Building the Kantorovich potential of four electrons on 9 sites of a triangular lattice

A finite lattice model has four electrons, at most one per site. Along two unit vectors at 60°, the sites are A (3,0), B (0,1), C (1,1), D (2,1), E (3,1), F (1,2), G (2,2), H (0,3), J (0,4):

       A
  B C D E
     F G
    H
     J

The gate-screened pair energy 100(1/r − 1/√(r² + 9)) is rounded to w = 68, 29, 22, 13, 10, 6 at squared distances r² = 1, 3, 4, 7, 9, 13. The mean occupations are ρ = A 0.45, B 0.55, C 0.2, D 0.55, E 0.6, F 0.45, G 0.2, H 0.5, J 0.5. A plan is a mixture of configurations (lists of occupied sites) with these means, and V is the least mean repulsion of any plan. No quantum state with these occupations has less.

The pair energies are
   B  C  D  E  F  G  H  J
A 13 29 68 68 22 29 10  6
B    68 22 10 29 13 22 10
C       68 22 68 29 29 13
D          68 68 68 22 13
E             29 68 13 10
F                68 68 29
G                   29 22
H                      68

Given any potential u on the sites, call a configuration's repulsion minus its sum of u its net energy. If c is the lowest of the 126 net energies, averaging gives V ≥ c + Σ u_i ρ_i. Start from the Hartree potential Σ_{j≠i} w_ij ρ_j, rounded: u = A 115, B 69, C 158, D 159, E 116, F 156, G 160, H 113, J 75. The lowest is ACGH, with c = 155 − 115 − 158 − 160 − 113 = −391, so V ≥ −391 + 474.55 = 83.55.

If every lowest configuration has at most k electrons in a set S, but ρ(S) > k, raising u on S by δ gains δ(ρ(S) − k), until a fuller configuration ties. Each step scans many sets for an S with a large gain. It lists the configurations that are lowest, then one that ties with them soonest and its present net energy. A site written twice counts double, and is raised by 2δ.
1. S = BDFHJ has ρ = 2.55 but gets 1 from ACGH. BDGH has 3 there, at 176 − 69 − 159 − 160 − 113 = −325, so δ = 66/2 = 33. Now u = (115, 102, 158, 192, 116, 189, 160, 146, 108), c = −424, V ≥ 134.7.
2. S = ADE has ρ = 1.6 but gets 1 from ACGH, BDGH. BDEH has 2 there, at 157 − 102 − 192 − 116 − 146 = −399, so δ = 25. Now u = (140, 102, 158, 217, 141, 189, 160, 146, 108), c = −449, V ≥ 149.7.
3. S = ABCEF has ρ = 2.25 but gets at most 2 from ACGH, BDEH, BDGH. ABFJ has 3 there, at 109 − 140 − 102 − 189 − 108 = −430, so δ = 19. Now u = (159, 121, 177, 217, 160, 208, 160, 146, 108), c = −487, V ≥ 154.45.
4. S = EGJ has ρ = 1.3 but gets 1 from ABFJ, ACGH, BDEH. CEFJ has 2 there, at 171 − 177 − 160 − 208 − 108 = −482, so δ = 5. Now u = (159, 121, 177, 217, 165, 208, 165, 146, 113), c = −492, V ≥ 155.95.
5. S = AEHJ has ρ = 2.05 but gets 2 from ABFJ, ACGH, BDEH, CEFJ. AEFJ has 3 there, at 164 − 159 − 165 − 208 − 113 = −481, so δ = 11. Now u = (170, 121, 177, 217, 176, 208, 165, 157, 124), c = −514, V ≥ 156.5.
6. S = ABCDEGJ has ρ = 3.05 but gets 3 from ABFJ, ACGH, AEFJ, BDEH, CEFJ. ACGJ has 4 there, at 128 − 170 − 177 − 165 − 124 = −508, so δ = 6. Now u = (176, 127, 183, 223, 182, 208, 171, 157, 130), c = −532, V ≥ 156.8.
7. S = DFG has ρ = 1.2 but gets 1 from ABFJ, ACGH, ACGJ, AEFJ, BDEH, CEFJ. ADFJ has 2 there, at 206 − 176 − 223 − 208 − 130 = −531, so δ = 1. Now u = (176, 127, 183, 224, 182, 209, 172, 157, 130), c = −533, V ≥ 157.
8. S = BDEFGGJ has ρ = 3.05 but gets at most 3 from ABFJ, ACGH, ACGJ, ADFJ, AEFJ, BDEH, CEFJ. BEFJ has 4 there, at 117 − 127 − 182 − 209 − 130 = −531, so δ = 2. Now u = (176, 129, 183, 226, 184, 211, 176, 157, 132), c = −539, V ≥ 157.1.
9. S = FGH has ρ = 1.15 but gets 1 from ABFJ, ACGJ, ADFJ, AEFJ, BDEH, BEFJ, CEFJ. ACGH has 2 there, at 155 − 176 − 183 − 176 − 157 = −537, so δ = 2. Now u = (176, 129, 183, 226, 184, 213, 178, 159, 132), c = −541, V ≥ 157.4.

The lowest configurations can now be mixed into ρ, and such a plan attains the bound:
probability | configuration | repulsion | sum of u
0.35 | BDEH | 22 + 10 + 22 + 68 + 22 + 13 = 157 | 698
0.2 | ADFJ | 68 + 22 + 6 + 68 + 13 + 29 = 206 | 747
0.2 | BEFJ | 10 + 29 + 10 + 29 + 10 + 29 = 117 | 658
0.15 | ACGH | 29 + 29 + 10 + 29 + 29 + 29 = 155 | 696
0.05 | ACGJ | 29 + 29 + 6 + 29 + 13 + 22 = 128 | 669
0.05 | AEFJ | 68 + 22 + 6 + 29 + 10 + 29 = 164 | 705
Hence V = 0.35·157 + 0.2·206 + 0.2·117 + 0.15·155 + 0.05·128 + 0.05·164 = 157.4, which is 80.04 below the mean field, Σ_{i<j} w_ij ρ_i ρ_j ≈ 237.44. Relative to that 80.04, the gap was 92% initially, 9.6% after step 2, 1.1% after step 5, 0.50% after step 7 and 0.37% after step 8.

A state with this density exceeds V by its mean net energy above c. The next configurations are BDEJ (3 above), DEFJ (3 above), ACFJ (4 above), ABDH (8 above), ABDJ (10 above) and ABEF (10 above), which ties with two others. So any state with this density, quantum or classical, whose repulsion is at most 157.7 has at least 90% of its probability on the eight lowest ones.